Bounds on the lowest ²Σ⁺ and ⁴Σ⁺ levels of BLiH⁶⁺ (line with spacings R and 3R/2, R = 0.8 bohr)

Three electrons move in the continuum around fixed nuclei: B, H and Li lie on a line in that order, with spacings R and 3R/2, where R = 0.8. In atomic units Ĥ = h₁ + h₂ + h₃ + 1/r₁₂ + 1/r₁₃ + 1/r₂₃, with h = −∇²/2 − 5/r_B − 1/r_H − 3/r_Li. Energies omit the nuclear repulsion, 5/0.8 + 3/1.2 + 15/2 = 16.25. The point group is C∞v, of whose rotations about the z axis only multiples of 45° are used to sort the states. In each of the sectors ²Σ⁺ (totally symmetric) and ⁴Σ⁺, the levels are E₀ ≤ E₁ ≤ …, with each multiplet counted once. Enclose E₀.

Bounds are rounded outwards (lower ones and ρ down, upper ones up). Percentage gaps come from the printed numbers.

The simplest bound unites the centres. With the hydrogen-like g_A = −∇²/2 − 9/r_A, h = (5/9)g_B + (1/9)g_H + (1/3)g_Li, so dropping the repulsion and filling each g's shells gives at least −91.125 for doublets (1s² 2s) and −60.75 for quartets (1s 2s 2p). The states of h below −1.95 are counted by the eigenvalues above 1 of its Birman–Schwinger kernel. Expanding that in 1950 Sturmians, with a bound on the rest, shows that eigenvalue number 29 is at most 0.97, so there are only 28: 10×σ + 5×π + 3×δ + φ. Gaussian orbitals |i⟩ approximate those, and 3×π + 6×σ + δ more allow for correlation. Bounds on their residuals prove h ≥ Σ eᵢ|i⟩⟨i| − 1.95(1 − P), where P projects on all 42. These are the main ones used below, with their radius about the centre of charge, their mean inverse distance from each kind of centre (which shows where they sit) and their e:

orbital | √⟨r²⟩ | ⟨1/r_B⟩ | ⟨1/r_H⟩ | ⟨1/r_Li⟩ | e
1σ | 0.816 | 4.99 | 1.28 | 0.50 | −15.278
2σ | 1.20 | 0.64 | 1.11 | 2.59 | −8.050
3σ | 0.938 | 1.29 | 1.83 | 1.27 | −6.660
1π | 1.14 | 1.30 | 1.05 | 0.54 | −5.604
4σ | 1.6 | 1.33 | 0.76 | 0.41 | −5.015
5σ | 1.8 | 0.66 | 0.83 | 0.72 | −3.648
1δ | 1.7 | 0.67 | 0.68 | 0.50 | −3.292
1φ | 2.5 | 0.44 | 0.46 | 0.39 | −2.157

Without repulsion a configuration has its bare energy, the sum of its e. Bazley's projection restores part of the repulsion: by Cauchy–Schwarz, 1/r₁₂ is at least the operator that is (Q r₁₂ Q)⁻¹ on a set Q of orbital pairs and 0 elsewhere. One use of it is to split Ĥ into pairs, as half the sum of hᵢ + hⱼ + 2/rᵢⱼ. Each term is then above −22.192 (³Σ⁺) as a triplet and −25.342 (¹Σ⁺) as a singlet. That gives (3/4)(−22.192 − 25.342) ≥ −35.651 for doublets, which have on average 3/2 pairs of each kind, and (3/2)(−22.192) ≥ −33.288 for quartets, whose three pairs are all triplets. With the three projected repulsions kept together, a state with an electron outside P is only known to lie above the other two electrons' bound plus that electron's −1.95. That is a ceiling on the bounds, at −27.860 − 1.95 = −29.810 for doublets and −22.743 − 1.95 = −24.693 for quartets. With all pairs in Q, the sectors with the lowest bounds are:

sector | lowest configuration | bare | configurations | E₀ ≥
²Σ⁺ | (1σ)² 2σ | −15.278 − 15.278 − 8.050 = −38.606 | 2980 | −34.768
²Π | (1σ)² 1π | −15.278 − 15.278 − 5.604 = −36.160 | 4088 | −31.441
²Δ | (1σ)² 1δ | −15.278 − 15.278 − 3.292 = −33.848 | 3052 | −29.984
²Φ | (1σ)² 1φ | −15.278 − 15.278 − 2.157 = −32.713 | 2065 | ceiling
⁴Σ⁺ | 1σ 2σ 3σ | −15.278 − 8.050 − 6.660 = −29.988 | 1248 | −27.624
⁴Π | 1σ 2σ 1π | −15.278 − 8.050 − 5.604 = −28.932 | 1936 | −26.694
⁴Δ | 1σ 2σ 1δ | −15.278 − 8.050 − 3.292 = −26.620 | 1408 | −24.935
⁴Σ⁻ | 1σ (1π)² | −15.278 − 5.604 − 5.604 = −26.486 | 896 | ceiling
⁴Φ | 1σ 2σ 1φ | −15.278 − 8.050 − 2.157 = −25.485 | 956 | ceiling

The next bare energies in ²Σ⁺ are (1σ)² 3σ at −37.216, (1σ)² 4σ at −35.571 and (1σ)² 5σ at −34.204. The next bare energies in ⁴Σ⁺ are 1σ 2σ 4σ at −28.343, 1σ 2σ 5σ at −26.976 and 1σ 3σ 4σ at −26.953. With Q limited to pairs of the lowest orbitals (20 s in all), the ceiling and the first two levels' bounds are:

orbitals | ²Σ⁺ ceiling | E₀ ≥ | E₁ ≥ | ⁴Σ⁺ ceiling | E₀ ≥ | E₁ ≥
2 | −30.224 | −35.222 | −34.935 | −24.728 | −29.439 | −27.794
3 | −30.188 | −35.166 | −33.254 | −24.705 | −27.829 | −27.771
5 | −30.182 | −35.160 | −33.248 | −24.705 | −27.829 | −27.771
8 | −30.138 | −35.115 | −32.940 | −24.704 | −27.817 | −26.452
12 | −30.121 | −35.090 | −32.866 | −24.700 | −27.737 | −26.435
18 | −30.106 | −35.074 | −32.836 | −24.700 | −27.724 | −26.405
28 | −30.098 | −35.064 | −32.816 | −24.699 | −27.709 | −26.401
35 | −30.031 | −34.994 | −32.714 | −24.696 | −27.676 | −26.372
42 | −29.810 | −34.768 | −32.434 | −24.693 | −27.624 | −26.334

For a normalized ψ of K symmetrized correlated Gaussians, λ = ⟨Ĥ⟩ is an upper bound and r = (Ĥ − λ)ψ is the residual. If λ < ρ ≤ E₁, then (Ĥ − E₀)(Ĥ − ρ) ≥ 0, which gives Temple's E₀ ≥ λ − ‖r‖²/(ρ − λ). Even with half its kinetic energy, h is certified to stay above −32. So with T the electrons' kinetic energy and any s > 0, Ĥ + c ≥ (T + s)/2 for c = 96 + s/2. Dividing the product by Ĥ + c discounts the residual's short wavelengths, and gives the weighted bound E₀ ≥ λ − μ(ρ + c)/(ρ − λ) for a certified μ ≥ 2⟨r|(T + s)⁻¹|r⟩. Both norms are rounded up far enough to cover the rounding of λ.

²Σ⁺ has ρ = −32.44, s = 20 and c = 106:

K | λ | ‖r‖² | μ | Temple's bound | weighted bound | seconds
4 | −34.041 | 230 | 0.659 | −177.8 | −64.320 | 0.1
8 | −34.339 | 171 | 0.234 | −124.4 | −43.404 | 0.2
16 | −34.435 | 112 | 0.0893 | −90.6 | −37.728 | 0.6
32 | −34.470 | 57.9 | 0.0195 | −63.0 | −35.177 | 1.4
64 | −34.478 | 29.1 | 0.00505 | −48.8 | −34.661 | 5.1
128 | −34.4807 | 13.9 | 0.000871 | −41.30 | −34.5121 | 19
256 | −34.48101 | 7.07 | 0.000148 | −37.95 | −34.48635 | 84

In the last row ρ − λ = 2.04101, so the weighted bound subtracts 0.000148·73.56/2.04101 ≤ 0.00534.

⁴Σ⁺ has ρ = −26.334, s = 20 and c = 106:

K | λ | ‖r‖² | μ | Temple's bound | weighted bound | seconds
4 | −27.040 | 162 | 0.579 | −256.6 | −92.376 | 0.08
8 | −27.321 | 143 | 0.355 | −172.3 | −55.975 | 0.2
16 | −27.484 | 93.0 | 0.142 | −108.4 | −37.322 | 0.5
32 | −27.554 | 57.3 | 0.0475 | −74.6 | −30.656 | 1.4
64 | −27.575 | 29.9 | 0.0133 | −51.7 | −28.429 | 5.2
128 | −27.581 | 15.3 | 0.00302 | −39.9 | −27.774 | 23
256 | −27.5830 | 8.16 | 0.000553 | −34.12 | −27.6183 | 77

In the last row ρ − λ = 1.2490, so the weighted bound subtracts 0.000553·79.666/1.2490 ≤ 0.0353.

Here are the lower bounds together. In brackets is each one's gap to the best upper bound, relative to the ionization energy (the ion's ground energy, from a separate trial function, less this level's upper bound: −27.584 + 34.481 = 6.897 for ²Σ⁺) and the mean electron repulsion (2.338 for ⁴Σ⁺).

method | ²Σ⁺ | ⁴Σ⁺
united centres | −91.125 (821%) | −60.75 (1419%)
bare | −38.606 (60%) | −29.988 (103%)
pairs | −35.651 (17%) | −33.288 (244%)
Bazley, 42 orbitals | −34.768 (4.2%) | −27.624 (1.8%)
Temple | −37.95 (50%) | −34.12 (280%)
weighted | −34.48635 (0.077%) | −27.6183 (1.5%)
E₀ ∈ | [−34.48635, −34.48101] | [−27.6183, −27.5830]

⁴Σ⁺ − ²Σ⁺ is in [6.86271, 6.90335], and the first row whose bound on ⁴Σ⁺ proves that order is "bare". Adding 16.25 for the centres puts ²Σ⁺ above −18.237, at least 8.235 above separated ground-state B³⁺ + Li²⁺ + H⁺ (at most −(5 − 5/16)² − 9/2 ≤ −26.472, by a screened 1s² trial function). Adding 16.25 for the centres puts ⁴Σ⁺ above −11.369, at least 6.131 above separated ground-state B⁴⁺ + Li²⁺ + H (−25/2 − 9/2 − 1/2 = −17.5). The lowest doublet is ²Σ⁺, as the same methods give ²Π ≥ −31.441, ²Δ ≥ −29.984 and at least −29.810 in every other sector. The lowest quartet is ⁴Σ⁺, as the same methods give ⁴Π ≥ −26.694, ⁴Δ ≥ −24.935 and at least −24.693 in every other sector. The last trial functions have these means, which are not bounds (Σ runs over the electrons or their pairs, and equivalent centres are averaged):

state | kinetic energy | r₁₂ | Σ1/rᵢⱼ | Σ1/r_B | Σ1/r_H | Σ1/r_Li
²Σ⁺ | 26.297 | 1.47 | 3.893 | 9.891 | 3.507 | 3.903
⁴Σ⁺ | 21.188 | 1.55 | 2.338 | 6.787 | 4.073 | 4.367